Which solvable potential comes closest to the Hellmann pseudopotential?

In the continuum in three dimensions, H = −½∇² + V(r) in atomic units, with V(r) = −1/r + 2e^(−2r)/r. With n radial nodes, bound the levels (n = 0, ℓ = 0), (n = 1, ℓ = 0), (n = 0, ℓ = 2) and (n = 2, ℓ = 0) by pointwise comparison with solvable potentials. Errors, in brackets, are relative to the binding energy.

Bounds are rounded outwards (lower ones down, upper ones up). Errors and the gap come from the printed numbers.

Let U be V plus the centrifugal term. If U − W ≥ c everywhere, min–max puts each level above c plus W's level, and U − W ≤ c puts it below. Each c is proved in interval arithmetic, for rounded parameters. Only some of the forms tried are listed. On each side the last is the best, leaving aside any that barely improves on a simpler one. Errors are measured from the middle of the node count's interval.

For n = 0, ℓ = 0, U = −1/r + 2e^(−2r)/r, and a validated node count gives −0.2821 < E < −0.2820.
- The Coulomb form, W = ½[s(s − 1)/r² − b/r], has the level ½[−b²/(2n + 2s)²]. With s = 1 and b = 1.28: W = −0.64/r and U − W ≥ −0.1742, tightest at r ≈ 1.6. Adding ½[−(1.28/2)²] ≈ −0.2048 gives E ≥ −0.379 (34%).
- The Pöschl–Teller form, W = ½[α²s(s − 1)/sinh²(αr) − α²b(b + 1) sech²(αr)], has the level ½[−α²(b − s − 2n)²] if b > s + 2n. With α = 0.49, s = 1 and b = 1.9: W = −0.6614755 sech²(0.49r) and U − W ≥ −0.2065, tightest at r ≈ 1.1 and 3.2. Adding ½[−(0.49·0.9)²] ≈ −0.0972 gives E ≥ −0.304 (7.8%).
- From below, the search found no gain from moving s away from 1 in the Coulomb form.
- The pseudoharmonic form, W = ½[s(s − 1)/r² + b²r²], has the level ½[b(4n + 2s + 1)]. With s = 1.16 and b = 0.22: W = 0.0928/r² + 0.0242r² and U − W ≤ −0.5559, tightest at r ≈ 2.8. Adding ½[0.22·3.32] ≈ 0.3652 gives E ≤ −0.190 (33%).
- Pöschl–Teller, with α = 0.35, s = 1.18 and b = 3.14: W = 0.0130095/sinh²(0.35r) − 0.7962255 sech²(0.35r) and U − W ≤ 0.0021, tightest at r ≈ 2.1 and ∞. Adding ½[−(0.35·1.96)²] ≈ −0.2353 gives E ≤ −0.233 (17%).
- Kratzer, with s = 1.67 and b = 2.67: W = 0.55945/r² − 1.335/r and U − W ≤ 0.0512, tightest at r ≈ 0.83 and 3.1. Adding ½[−(2.67/3.34)²] ≈ −0.3195 gives E ≤ −0.268 (5.0%).
The gap is 13%. This is how far the two best curves lie from U:
r | 0.67 | 1.3 | 2.4 | 3.9 | 5.9
probability inside r | 2% | 14% | 50% | 85% | 98%
Pöschl–Teller, below | 0.0906 | 0.0035 | 0.0067 | 0.0057 | 0.0451
Kratzer, above | 0.0158 | 0.0103 | 0.0019 | 0.0019 | 0.0105

For n = 1, ℓ = 0, U = −1/r + 2e^(−2r)/r, and a validated node count gives −0.09300 < E < −0.09299.
- Coulomb, with s = 1 and b = 1.99: W = −0.995/r and U − W ≥ −0.00109, tightest at r ≈ 4.1. Adding ½[−(1.99/4)²] ≈ −0.12375 gives E ≥ −0.1249 (34%).
- Pöschl–Teller, with α = 0.3, s = 0.97 and b = 3.39: W = −0.0013095/sinh²(0.3r) − 0.6696945 sech²(0.3r) and U − W ≥ −0.10421, tightest at r ≈ 0.94 and 7.4. Adding ½[−(0.3·0.42)²] ≈ −0.00794 gives E ≥ −0.1122 (21%).
- Pseudoharmonic, with s = 1.14 and b = 0.0215: W = 0.0798/r² + 0.000231125r² and U − W ≤ −0.11645, tightest at r ≈ 13. Adding ½[0.0215·7.28] ≈ 0.07826 gives E ≤ −0.0381 (59%).
- Pöschl–Teller, with α = 0.087, s = 1.14 and b = 6.71: W = 0.0006040062/sinh²(0.087r) − 0.19578770145 sech²(0.087r) and U − W ≤ 0.00003, tightest at r ≈ 8.9 and ∞. Adding ½[−(0.087·3.57)²] ≈ −0.04823 gives E ≤ −0.0482 (48%).
- Kratzer, with s = 1.56 and b = 2.26: W = 0.4368/r² − 1.13/r and U − W ≤ 0.00968, tightest at r ≈ 6.7. Adding ½[−(2.26/5.12)²] ≈ −0.09742 gives E ≤ −0.0877 (5.7%).

For n = 0, ℓ = 2, U = −1/r + 2e^(−2r)/r + 3/r², and a validated node count gives −0.0555035 < E < −0.0555034.
- Pöschl–Teller, with α = 0.11, s = 1.96 and b = 3.51: W = 0.01138368/sinh²(0.11r) − 0.095772105 sech²(0.11r) and U − W ≥ −0.04249, tightest at r ≈ 5.4 and 13. Adding ½[−(0.11·1.55)²] ≈ −0.01454 gives E ≥ −0.0571 (2.9%).
- Coulomb, with s = 3 and b = 2: W = 3/r² − 1/r and U − W ≥ 0, tightest at r = ∞. Adding ½[−(2/6)²] ≈ −0.0555556 gives E ≥ −0.055556 (0.095%).
- Pseudoharmonic, with s = 3.03 and b = 0.0229: W = 3.07545/r² + 0.000262205r² and U − W ≤ −0.11771, tightest at r ≈ 0.17. Adding ½[0.0229·7.06] ≈ 0.08084 gives E ≤ −0.0368 (34%).
- Pöschl–Teller, with α = 0.078, s = 3.04 and b = 6.91: W = 0.0188652672/sinh²(0.078r) − 0.1662699402 sech²(0.078r) and U − W ≤ 0.00006, tightest at r ≈ 10 and ∞. Adding ½[−(0.078·3.87)²] ≈ −0.0455597 gives E ≤ −0.0454 (18%).
- Kratzer, with s = 3.16 and b = 2.17: W = 3.4128/r² − 1.085/r and U − W ≤ 0.004376, tightest at r ≈ 9.7. Adding ½[−(2.17/6.32)²] ≈ −0.058946 gives E ≤ −0.05457 (1.7%).

For n = 2, ℓ = 0, U = −1/r + 2e^(−2r)/r, and a validated node count gives −0.04547 < E < −0.04546.
- Pöschl–Teller, with α = 0.2, s = 0.88 and b = 5.18: W = −0.002112/sinh²(0.2r) − 0.640248 sech²(0.2r) and U − W ≥ −0.06296, tightest at r ≈ 0.97 and 13. Adding ½[−(0.2·0.3)²] ≈ −0.00180 gives E ≥ −0.0648 (43%).
- Coulomb, with s = 1 and b = 2: W = −1/r and U − W ≥ 0, tightest at r = ∞. Adding ½[−(2/6)²] ≈ −0.05556 gives E ≥ −0.0556 (22%).
- Pseudoharmonic, with s = 1.14 and b = 0.00568: W = 0.0798/r² + 0.0000161312r² and U − W ≤ −0.04783, tightest at r ≈ 32. Adding ½[0.00568·11.28] ≈ 0.03204 gives E ≤ −0.0157 (65%).
- Pöschl–Teller, with α = 0.036, s = 1.14 and b = 10.7: W = 0.0001034208/sinh²(0.036r) − 0.08112312 sech²(0.036r) and U − W ≤ 0.00028, tightest at r ≈ 21 and ∞. Adding ½[−(0.036·5.56)²] ≈ −0.02003 gives E ≤ −0.0197 (57%).
- Kratzer, with s = 1.53 and b = 2.14: W = 0.40545/r² − 1.07/r and U − W ≤ 0.00303, tightest at r ≈ 12. Adding ½[−(2.14/7.06)²] ≈ −0.04594 gives E ≤ −0.0429 (5.6%).

By these comparisons, the step from (n = 1, ℓ = 0) up to (n = 0, ℓ = 2) is between 0.032 and 0.058, which proves their order.